A particle in a convex hexagon

The vertices are A(5, 0), B(9, 1), C(7, 4), D(6, 4), E(1, 3) and F(0, 1). Bound the lowest eigenvalue λ of the continuum −∇² with hard walls.

Bounds are rounded outwards (lower ones down, upper ones up), and mean energies are rounded up. Gaps and errors come from the printed bounds.

Each side has a linear function d that vanishes on it, and a point's distance from it is d/|∇d|.

side | function | length | value at (5, 2) | length/distance
AB | d₁ = 4y + 5 − x | √17 | 8 | 17/8
BC | d₂ = 29 − 3x − 2y | √13 | 10 | 13/10
CD | d₃ = 4 − y | 1 | 2 | 1/2
DE | d₄ = x + 14 − 5y | √26 | 9 | 26/9
EF | d₅ = 2x + 1 − y | √5 | 9 | 5/9
FA | d₆ = x + 5y − 5 | √26 | 10 | 13/5

The area is S = 24, the perimeter P = 21.163, and the last column adds up to Q = 9.9694. As 10d₁ + 9d₄ + d₆ = 171, the inradius is R ≤ 171/(10√17 + 9√26 + √26) ≤ 1.855. With j = 2.4048255… the first zero of J₀, the classical inequalities for convex regions give:

name | inequality | bound
Hersch | λ ≥ (π/2R)² | 0.7170
Makai | λ ≥ (πP/4S)² | 0.4796
Faber–Krahn | λ ≥ πj²/S | 0.7570
Pólya–Szegő | λ ≤ j²Q/2S | 1.202
Pólya | λ ≤ (πP/2S)² | 1.919

Next, |∇ψ|² = (1/13)(2∂xψ − 3∂yψ)² + (1/13)(3∂xψ + 2∂yψ)². The longest chords in these directions are (19/17)×(2, −3) (between A and (47/17, 57/17)) and (22/13)×(3, 2) (between C and (25/13, 8/13)). On a chord t×v, the squared derivative along v costs at least π²/t², so λ ≥ π²(289/4693 + 13/484) ≥ 0.8728.

Barta's bound is the infimum of −∇²φ/φ for a positive φ. With φ = d₁^0.6 d₂^0.5 d₄^0.9 d₅^0.2 d₆^0.4 that ratio is

4.08/d₁² + 3.25/d₂² + 2.34/d₄² + 0.8/d₅² + 6.24/d₆² + 3/(d₁d₂) + 22.68/(d₁d₄) + 1.44/(d₁d₅) − 9.12/(d₁d₆) − 6.3/(d₂d₄) + 0.8/(d₂d₅) + 5.2/(d₂d₆) − 2.52/(d₄d₅) + 17.28/(d₄d₆) + 0.48/(d₅d₆).

Exact Bernstein coefficients on 17 triangles show it to be at least 0.607. At (5.3, 2.2), where d = (8.5, 8.7, 1.8, 8.3, 9.4, 11.3), it is 0.6083. This bound is below Faber–Krahn's.

Crouzeix–Raviart elements prove λ₂ ≥ 1.74, so Temple's bound is mean − variance/(1.74 − mean). The trial states are d₁d₂d₃d₄d₅d₆ times a polynomial. The mean energy and variance below belong to the polynomial that is best for Temple, and Rayleigh's upper bound has its own.

degree | terms | mean | variance | Temple | Rayleigh | gap/Rayleigh | time
0 | 1 | 1.222 | 1.08 | no bound | 1.222 | – | 5 ms
1 | 3 | 1.167 | 0.960 | no bound | 1.162 | – | 7 ms
2 | 6 | 1.086 | 0.735 | no bound | 1.071 | – | 8 ms
4 | 15 | 1.137 | 0.511 | 0.289 | 1.050 | 72% | 20 ms
6 | 28 | 1.264 | 0.3264 | 0.578 | 1.043 | 45% | 30 ms
8 | 45 | 1.307 | 0.2555 | 0.716 | 1.0405 | 31% | 50 ms

Lehmann–Goerisch with 836 quintic finite-element functions gives 1.038386 ≤ λ ≤ 1.038388. Measured from the latter, Temple's error at degree 8 is about 150 times Rayleigh's. At D, with 168.7°, ψ grows as r^1.07, but these polynomials as r².